Spin-3/2 Ising model on the stuffed kagome lattice, with J₁, J₁′, J₂ and D

The infinite stuffed kagome lattice consists of the integer points (x, y), of type A where x and y are both even and B elsewhere, with metric R² = x² + xy + y². Each site has a doubled spin S = ±1 or ±3, and H = Σ J SᵢSⱼ + Σ D Sᵢ², counting each pair once, with couplings labelled by symmetry class.

class | R² | example | pairs per site
1 | 1 | (0,0) to (1,0), A–B | 3/2
1′ | 1 | (1,0) to (0,1), B–B | 3/2
2 | 3 | (0,0) to (1,1), A–B | 3/2

Bound the ground-state energy per site, E₀, for (J₁, J₁′, J₂, D) = (−3, 3, 1, −1), (3, 2, −1, −1), (12, 5, −1, 12) and (4, 2, −1, 2).

With spatial averages Q = ⟨S²⟩ and C = ⟨SᵢSⱼ⟩, the energy per site is E = (3/2)J₁C₁ + (3/2)J₁′C₁′ + (3/2)J₂C₂ + (1/4)DQ_A + (3/4)DQ_B. An inequality that holds in every state of a small cluster can be averaged over all the cluster's symmetry images. That makes it a linear constraint on these moments in any configuration, periodic or not. Below, a, b, c, … are the values on a cluster's sites, in order, and brackets give the classes of their pairs. Each step adds a constraint that the last optimum violates, and minimizes E again. The steps were picked from a wider search, with the final certificate known.

For (−3, 3, 1, −1), E = −(1/4)Q_A − (3/4)Q_B − (9/2)C₁ + (9/2)C₁′ + (3/2)C₂. Term by term, E ≥ −207/2 at the moments (Q_A, Q_B, C₁, C₁′, C₂) = (9, 9, 9, −9, −9).
On the equilateral triangle a (0,0), b (1,0), c (0,1) [types ABB; ab, ac in class 1; bc in 1′], ⟨(b+c−a)²⟩ = Q_A + 2Q_B − 4C₁ + 2C₁′ ≥ 1, as the sum is odd, so L₁ = −1 + Q_A + 2Q_B − 4C₁ + 2C₁′ ≥ 0. It was −28 at the last optimum; now linear programming gives E ≥ −72 at (9, 9, 2, −9, −9).
On the equilateral triangle a (1,0), b (0,1), c (1,1) [types BBB; all pairs in class 1′], (a+b+c)² ≥ 1 gives L₂ = −1 + 3Q_B + 6C₁′ ≥ 0. It was −28; now E ≥ −123/2 at (9, 9, 13/3, −13/3, −9).
On the sites of L₁, −ab − ac + bc ≥ −9 in all 4³ states, so L₃ = 9 − 2C₁ + C₁′ ≥ 0. It was −4; now E ≥ −105/2 at (9, 9, 7/3, −13/3, −9).
On the sites of L₂, ab + ac + bc ≥ −9 in all 4³ states, so L₄ = 3 + C₁′ ≥ 0. It was −4/3; now E ≥ −99/2 at (9, 9, 3, −3, −9).
The certificate is E + 99/2 = (9/4)L₃ + (9/4)L₄ + (1/4)(9 − Q_A) + (3/4)(9 − Q_B) + (3/2)(9 + C₂), in which no term is negative. From above, a search of periodic cells suggests S = +3 at (0,0), (0,1), (3,1), (0,2), (1,2); otherwise S = −3, with periods (2,2), (−2,4) (12-site √3×√3 cell). Per cell SᵢSⱼ sums to 54 over 18, −54 over 18 and −162 over 18 pairs, which matches the optimum, so E₀ = −99/2.
Relative to the ordering energy (a uniformly random configuration’s energy minus this one’s), −5 + 99/2 = 89/2, the gap went 121%, 51%, 27%, 6.7%, 0, and dropping one constraint reopens it to 20% (L₃) or 6.7% (L₄). For general couplings the multipliers are −3J₁/4 on L₃, (3J₁ + 6J₁′)/4 on L₄, −D/4 on (9 − Q_A), −3D/4 on (9 − Q_B) and 3J₂/2 on (9 + C₂). Varying J₂ alone, the proof holds for J₂ ≥ 0.

For (3, 2, −1, −1), E = −(1/4)Q_A − (3/4)Q_B + (9/2)C₁ + 3C₁′ − (3/2)C₂. With L₁ to L₄, E ≥ −72 at (9, 9, −9, −3, 9).
On the sites of L₁, (a+b+c)² ≥ 1 gives L₅ = −1 + Q_A + 2Q_B + 4C₁ + 2C₁′ ≥ 0. It was −16; now E ≥ −54 at (9, 9, −5, −3, 9).
On the sites of L₁, ab + ac + bc ≥ −9 in all 4³ states, so L₆ = 9 + 2C₁ + C₁′ ≥ 0. It was −4; now E ≥ −45 at (9, 9, −3, −3, 9).
The certificate is E + 45 = (3/4)L₄ + (9/4)L₆ + (1/4)(9 − Q_A) + (3/4)(9 − Q_B) + (3/2)(9 − C₂). Take S = +3 where x − y ≡ 0 mod 3; otherwise S = −3 (12-site √3×√3 cell). Per cell SᵢSⱼ sums to −54 over 18, −54 over 18 and 162 over 18 pairs, which matches the optimum, so E₀ = −45.
Relative to the ordering energy, −5 + 45 = 40, the gap went 68%, 23%, 0, and dropping one constraint reopens it to 2.5% (L₄) or 23% (L₆). The simpler choice of S = −3 where y ≡ 0 mod 2; otherwise S = +3 (4-site cell) has moments (9, 9, −3, −3, −3), so the certificate's nonzero term is 9 − C₂ = 12, and it lies (3/2)·12 = 18 above the lower bound.

For (12, 5, −1, 12), E = 3Q_A + 9Q_B + 18C₁ + (15/2)C₁′ − (3/2)C₂. With L₁ to L₆, E ≥ −36 at (9, 1, −7, 9, 9).
On (0,0), (1,0) [types AB; in class 1], L₇ = ⟨(a+b)²⟩ = Q_A + Q_B + 2C₁ ≥ 0. It was −4; now E ≥ −30 at (9, 1, −5, 5, 9).
On (0,0), (1,1) [types AB; in class 2], L₈ = ⟨(a−b)²⟩ = Q_A + Q_B − 2C₂ ≥ 0. It was −8; now E ≥ −27 at (9, 5, −7, 5, 7).
On a (0,0), b (1,0), c (2,0), d (0,1), e (1,1) [types ABABB], add these lines, whose means follow the arrows:
  2(a² + c²) → 4Q_A
  3(d² + e²) → 6Q_B
  5(ad + ce) + 4(ab + bc) → 18C₁
  −6de → −6C₁′
  −5(ae + cd) → −10C₂
Over 4⁵ states the least sum is −36, so L₉ = 18 + 2Q_A + 3Q_B + 9C₁ − 3C₁′ − 5C₂ ≥ 0. It was −62; now E ≥ −71/5 at (9, 1, −7/3, −1/3, 19/5).
On the sites of L₈, a² + 3b² − 4ab ≥ 0 in all 4² states, so L₁₀ = Q_A + 3Q_B − 4C₂ ≥ 0. It was −16/5; now E ≥ −14 at (9, 11/3, −3, −5/3, 5).
The certificate is E + 14 = (1/16)L₂ + (63/16)L₅ + (1/4)L₉ + (1/16)L₁₀ + (3/2)(9 − Q_A). Take S = −3 at (0,0), (0,2); S = +3 at (2,0), (0,1), (3,1), (1,2); otherwise S = −1, with periods (2,2), (−2,4) (12-site √3×√3 cell). Per cell SᵢSⱼ sums to −54 over 18, −30 over 18 and 90 over 18 pairs, which matches the optimum, so E₀ = −14.
Relative to the ordering energy, 60 + 14 = 74, the gap went 30%, 22%, 18%, 0.27%, 0, and dropping one constraint reopens it to 0.14% (L₂), 46% (L₅), 16% (L₉) or 0.27% (L₁₀). As C₁′ = −5/3 + (7/12)L₂ − (3/4)L₅ + (1/3)L₉ − (5/12)L₁₀ − (1/2)(9 − Q_A), any configuration within ε of E₀ has −5/3 − (20/3)ε ≤ C₁′ ≤ −5/3 + (28/3)ε.

For (4, 2, −1, 2), E = (1/2)Q_A + (3/2)Q_B + 6C₁ + 3C₁′ − (3/2)C₂. With L₁ to L₁₀, E ≥ −143/6 at (19/3, 19/3, −3, −3, 19/3).
The certificate is E + 143/6 = (1/6)L₂ + (1/4)L₄ + (9/4)L₆ + (1/6)L₉ + (1/6)L₁₀. Take S = −3 where x − y ≡ 0 mod 3; S = +3 for 2; otherwise S = +1 (12-site √3×√3 cell). Per cell SᵢSⱼ sums to −54 over 18, −54 over 18 and 114 over 18 pairs, which matches the optimum, so E₀ = −143/6.
Relative to the ordering energy, 10 + 143/6 = 203/6, dropping one constraint reopens the gap to 0.49% (L₂), 16% (L₆), 0.49% (L₉) or 0.79% (L₁₀). Dropping just L₄ costs nothing. The simpler choice of S = −3 at (0,0); S = −1 at (0,1); otherwise S = +3, with periods (2,0), (0,2) (4-site cell) has moments (9, 19/3, −5, 1, −5), so the certificate's nonzero terms are L₂ = 24, L₄ = 4, L₉ = 32 and L₁₀ = 48, and it lies (1/6)·24 + (1/4)·4 + (1/6)·32 + (1/6)·48 = 55/3 above the lower bound.

The searches whose results were kept took 0.3 s.